Boundary terms in a cluster bound for the extended Hubbard model of polyphenanthrene

An infinite chain of C4H2 units is modelled by one π orbital on each of the sites A, B, C, D (carbon). Each cell's bonds, with the far end's cell offset in brackets, are of four types:
  α: C–D, with t = 2.6
  β: A–B, with t = 2.4
  γ: A–C, D–B(1), with t = 2.2
  δ: B–A(1), with t = 2.2
Coordination numbers are 3 for A and B, and 2 for C and D.

  H = Σ_bonds [−t T_ij + V q_i q_j] + Σ_sites (U/2) q_i²,

with T_ij = Σ_σ (c†_iσ c_jσ + h.c.) and q_i = n_i − 1. Here V = 5 and U = 11. Energies are in eV. There is n = 1 electron per site, and e is the ground-state energy per site.

Take the cluster A0 B0 C0 D0 A1, with sites numbered 1 to 5 in that order. Sites are named by position, so B1 is site B of cell 1. Which equalities between the means of equivalent operators raise its lower bound on e most, starting from equal weights?

Bounds are rounded outwards (lower ones down, upper ones up). Gaps and percentages come from the printed numbers.

Averaging a ground state over the lattice's symmetries keeps its energy and gives equivalent terms equal means. The equivalent sites are A ~ B and C ~ D. So if a cluster operator h has the same total coefficient, for each type of term, as one cell of H, then 4e = ⟨h⟩, which is at least the lowest level λ of h over all sectors of particle number and Sᶻ. Particle–hole symmetry makes a chemical potential unnecessary. A cluster's means refer to the lowest state of h, or to a mixture if there are several. The cluster has the bonds α 34, β 12, γ 13, δ 25. Equal weights give
  h = −2.6 T_34 − 2.4 T_12 − 4.4 T_13 − 2.2 T_25 + (11/3)(q_1² + q_2² + q_5²) + 5.5(q_3² + q_4²) + 5(q_1 q_2 + q_2 q_5 + q_3 q_4) + 10 q_1 q_3,
and e ≥ −3.5304. The largest sector has 100 states. Some of the means that should agree are (uncertified)
  q_1² 0.545, q_2² 0.449, q_5² 0.432;
  q_3² 0.544, q_4² 0.063.

Upper bounds come from trial states. Uncorrelated sites, filled at random so as to minimize just the on-site terms, have energy 0. A Hartree–Fock state (densities that differ by up to 1.59 on equivalent sites) gives e ≤ −2.1308. Matrix-product states of bond dimension 16, 40 and 100 give e ≤ −2.1942, −2.2155 and −2.2197. A gap is the distance from a lower bound to −2.2197, relative to the energy 2.2197 gained over the uncorrelated sites.

If operators F and G are equivalent in the lattice, a multiple of F − G may be added to h, and the best one forces ⟨F⟩ = ⟨G⟩. We write S_i for the spin at i, X_ij = Σ_σ (c†_iσ c_jσ + h.c.)(n_i,−σ − ½) and S_ij = ½ c†_i σ c_j + h.c. (σ being the Pauli matrices). For the five types of operator whose means disagree most, among simple ones on up to three orbitals, imposing just the most violated relation gives
  q_3² T_25 − q_4² T_25, with mean 0.891: e ≥ −3.1583;
  q_3² − q_4², with mean 0.481: e ≥ −3.1525;
  T_24 − T_35, with mean 0.283: e ≥ −3.5120;
  q_2² q_3² − q_4² q_5², with mean 0.232: e ≥ −3.2815;
  q_3² q_5² − q_2² q_4², with mean 0.222: e ≥ −3.3958.
Each step below makes such trials and keeps the best, reoptimizing all coefficients. An arrow is a translation, and ~ another symmetry.
step | F | G | their sites | ⟨F⟩, ⟨G⟩ before | both after | lower bound | its rise as a share of the starting gap
1 | q_3² | q_4² | C0 ~ D0 | 0.544, 0.063 | 0.496 | −3.1525 | 29%
2 | q_1² | q_5² | A0 → A1 | 0.547, 0.455 | 0.516 | −3.1409 | 0.9%
3 | X_32 | X_45 | C0 B0 ~ D0 A1 | 0.002, −0.028 | −0.003 | −3.1395 | 0.1%
4 | S_5·S_23 | S_2·S_45 | A1 B0 C0 ~ B0 D0 A1 | 0.116, 0.094 | 0.108 | −3.1389 | 0.05%
5 | S_3·S_45 | S_4·S_23 | C0 D0 A1 ~ D0 B0 C0 | 0.071, 0.062 | 0.067 | −3.1387 | 0.02%

Steps 3, 4 and 5 bring in operators that h did not contain. Rounded to three decimals, the final certificate adds to h
  3.806(q_3² − q_4²) + 0.98(q_1² − q_5²) + 0.341(X_32 − X_45) + 0.095(S_5·S_23 − S_2·S_45) + 0.247(S_3·S_45 − S_4·S_23).
With 0, 1, 2, … electrons the lowest levels are about 47.00, 19.66, 3.55, −6.50, −12.554, −12.555, −12.554, −6.50, 3.55, 19.66, 47.00. The proved minimum gives e ≥ −12.5546/4 ≥ −3.1387.

Optimizing the weights of H's terms imposes 3 relations and gives −3.1406. Whole families, with P_ij = c†_i↑ c†_i↓ c_j↓ c_j↑ + h.c., Y_ij = Σ_σ (c†_iσ c_jσ + h.c.)(n_i,−σ − n_j,−σ)² and R_kij = c†_k↑ c†_k↓ (c_i↓ c_j↑ + c_j↓ c_i↑) + h.c., add to that:
family | more relations | lower bound | share of that gap closed
+ q_k² T_ij | 4 | −3.1394 | 0.1%
+ X_ij | 2 | −3.1394 | 0.1%
+ S_k·S_ij | 2 | −3.1394 | 0.1%
+ q_k² S_i·S_j | 6 | −3.1395 | 0.1%
+ S_i·S_j | 2 | −3.1396 | 0.1%
+ R_kij | 2 | −3.1401 | 0.1%
+ the families on up to two orbitals together | 12 | −3.1383 | 0.2%
+ the families on up to three orbitals together | 28 | −3.1373 | 0.4%
The single families' largest mismatches at the optimized weights are q_5² T_24 −0.156 against q_2² T_35 −0.180; X_32 0.002 against X_45 −0.024; S_3·S_45 0.076 against S_4·S_23 0.054; q_5² S_2·S_4 −0.004 against q_2² S_3·S_5 −0.009; S_2·S_4 −0.020 against S_3·S_5 −0.025; R_245 −0.128 against R_523 −0.147.
The families T_ij, q_k T_ij, Y_ij, P_ij, q_i q_j and q_i² q_j², with ten relations in all, gain next to nothing alone and have no row. The last row took 0.7 s from a warm start, and the five chosen relations reach 99.6% of its gain over their starting point.

The gap 0.9176 of the best bound splits among the terms of H by the difference of their uncertified means:
term | coefficient per site | mean in the bound | in the best trial state | part of the gap
q_i² on A and B | 2.75 | 0.5231 | 0.7120 | 0.5195
q_i² on C and D | 2.75 | 0.4870 | 0.5803 | 0.2566
T_ij on α bonds | −0.65 | 0.9064 | 1.4167 | −0.3317
q_i q_j on α bonds | 1.25 | −0.2689 | −0.5012 | −0.2904
T_ij on β bonds | −0.6 | 0.6106 | 0.8699 | −0.1556
q_i q_j on β bonds | 1.25 | −0.2454 | −0.5731 | −0.4096
T_ij on γ bonds | −1.1 | 1.5757 | 0.7320 | 0.9281
q_i q_j on γ bonds | 2.5 | −0.4150 | −0.4467 | −0.0793
T_ij on δ bonds | −0.55 | 1.7364 | 0.7026 | 0.5686
q_i q_j on δ bonds | 1.25 | −0.4728 | −0.5437 | −0.0886

Result: −3.1373 ≤ e ≤ −2.2197 eV, a gap of 41%. The lower bound comes from adding the families on up to three orbitals together, by a separate certificate that is not shown. The best mean-field energy found, −2.1308, is too high by 0.0889 to 1.0065.